The magnetization curve of the spin-(1, ½, ½) Heisenberg diamond chain

Each cell n ∈ ℤ has spins aₙ, bₙ and cₙ of lengths 1, ½ and ½ (ħ = 1), and

H = H₀ − h Sᶻ_total, with H₀ = Σₙ [aₙ·bₙ + aₙ·cₙ + bₙ·aₙ₊₁ + cₙ·aₙ₊₁ + 2 bₙ·cₙ].

Bound M, the ground state's Sᶻ per cell, for h ≥ 0.

Bounds on energies, M and h are rounded outwards (lower ones down, upper ones up). Widths come from the printed bounds.

Let e(h) be the ground-state energy per cell. At h = 4, the translates of

K = a₁·b₁ + a₁·c₁ + b₁·a₂ + c₁·a₂ + 2 b₁·c₁ − 2 aᶻ₁ − 2 aᶻ₂ − 4 bᶻ₁ − 4 cᶻ₁

add up to H. The lowest sectors of K begin at −3.410 for total Sᶻ = 0 (10 states), −4.677 for 1 (8), −5.5 for 2 (4) and −5.5 for 3 (1). So e(4) ≥ −5.5.

Below, L ≤ e comes in the same way from clusters of up to eight spins, with the best added operator that cancels between translates. A matrix-product state with ⟨H₀⟩ ≤ ε and magnetization m (both rounded safely) gives e ≤ U = ε − hm, rounded up. Reversing all spins shows that M ≥ 0 for h > 0. A ground state at h is a trial state at h′, so (h′ − h)M ≤ U(h) − L(h′), and the best h′ on each side gives the last column. A cluster certificate proves M = 2 for h > 4.001.

h | ε | m | U | L | proved M
0 | −2.3029 | 0 | −2.3029 | −2.373 | within ±0.16
0.4 | −2.3029 | 0 | −2.3029 | −2.376 | 0 to 0.32
0.8 | −1.9999 | 0.5 | −2.3999 | −2.428 | 0.05 to 0.76
1.2 | −1.49999 | 1 | −2.69999 | −2.70001 | 0.67 to 1.01
1.6 | −1.49999 | 1 | −3.09999 | −3.10001 | 0.99995 to 1.00001
2 | −1.49999 | 1 | −3.49999 | −3.50001 | 0.99997 to 1.00001
2.4 | −1.49999 | 1 | −3.89999 | −3.90001 | 0.99998 to 1.00001
2.8 | −1.49999 | 1 | −4.29999 | −4.30001 | 0.99998 to 1.00001
3.2 | −1.49999 | 1 | −4.69999 | −4.70001 | 0.99999 to 1.00002
3.6 | −1.49999 | 1 | −5.09999 | −5.10001 | 0.99999 to 1.00003
4 | −1.49999 | 1 | −5.49999 | −5.5 | 0.99 to 2
4.4 | 2.5 | 2 | −6.3 | −6.3 | 2

The trial states stay at m ≈ 0 from h = 0 to 0.4, but with U − L up to 0.0731 there, M is held only loosely. The trial state at h = 0 has, averaged over n, ⟨aₙ·bₙ⟩ = −0.701, ⟨aₙ·cₙ⟩ = −0.701, ⟨bₙ·aₙ₊₁⟩ = −0.701, ⟨cₙ·aₙ₊₁⟩ = −0.701 and ⟨bₙ·cₙ⟩ = 0.250.

The trial energy −1.49999 − h exceeds L(1.2) by at most 0.00002 and L(4) by at most 0.00001, so 1 − 0.00002/(h − 1.2) ≤ M ≤ 1 + 0.00001/(4 − h) in between. For 1.9 ≤ h ≤ 3.3, this keeps M within 0.99997 to 1.00002, where 1 is 1/2 of saturation. The trial state at h = 1.2 has, averaged over n, ⟨aᶻₙ⟩ = 1.000, ⟨bᶻₙ⟩ = 0.000, ⟨cᶻₙ⟩ = 0.000, ⟨aₙ·bₙ⟩ = 0.000, ⟨aₙ·cₙ⟩ = 0.000, ⟨bₙ·aₙ₊₁⟩ = 0.000, ⟨cₙ·aₙ₊₁⟩ = 0.000 and ⟨bₙ·cₙ⟩ = −0.750.

At h = 2.8, the rows 1.2 and 4 give (−2.70001 + 4.29999)/1.6 ≤ M ≤ (−4.29999 + 5.5)/1.2. That interval depends on the cluster (a run of sites in the order a₁, b₁, c₁, a₂, …) as follows.

best of up to three clusters of each length, by the sum of both L | L(1.2) | L(4) | M(2.8) | width, as a part of saturation | time
a₁…a₂ | −2.898 | −5.5 | 0.87 to 1.01 | 7.0% | 0.1 s
a₁…b₂ | −2.804 | −5.50001 | 0.934 to 1.001 | 3.4% | 0.2 s
a₁…c₂ | −2.70001 | −5.50001 | 0.99998 to 1.00002 | 0.0020% | 0.2 s
first table (up to 8 spins) | −2.70001 | −5.5 | 0.99998 to 1.00001 | 0.0015% | 3 s

The rounded table can't prove an exactly flat plateau, but it limits how wide one can be. A state of magnetization M has ⟨H₀⟩ ≥ L + hM for every row of the first table. To be a ground state it must lie at or below every trial energy, which is possible only between the fields listed here for chosen values of M.

M | ⟨H₀⟩ ≥ | lowest h | highest h
0 | −2.373 | 0 | (−1.9999 + 2.373)/0.5 ≤ 0.75
1 | −1.5 | (−1.5 + 1.9999)/(1 − 0.5) ≥ 0.99 | (2.5 + 1.5)/(2 − 1) ≤ 4.00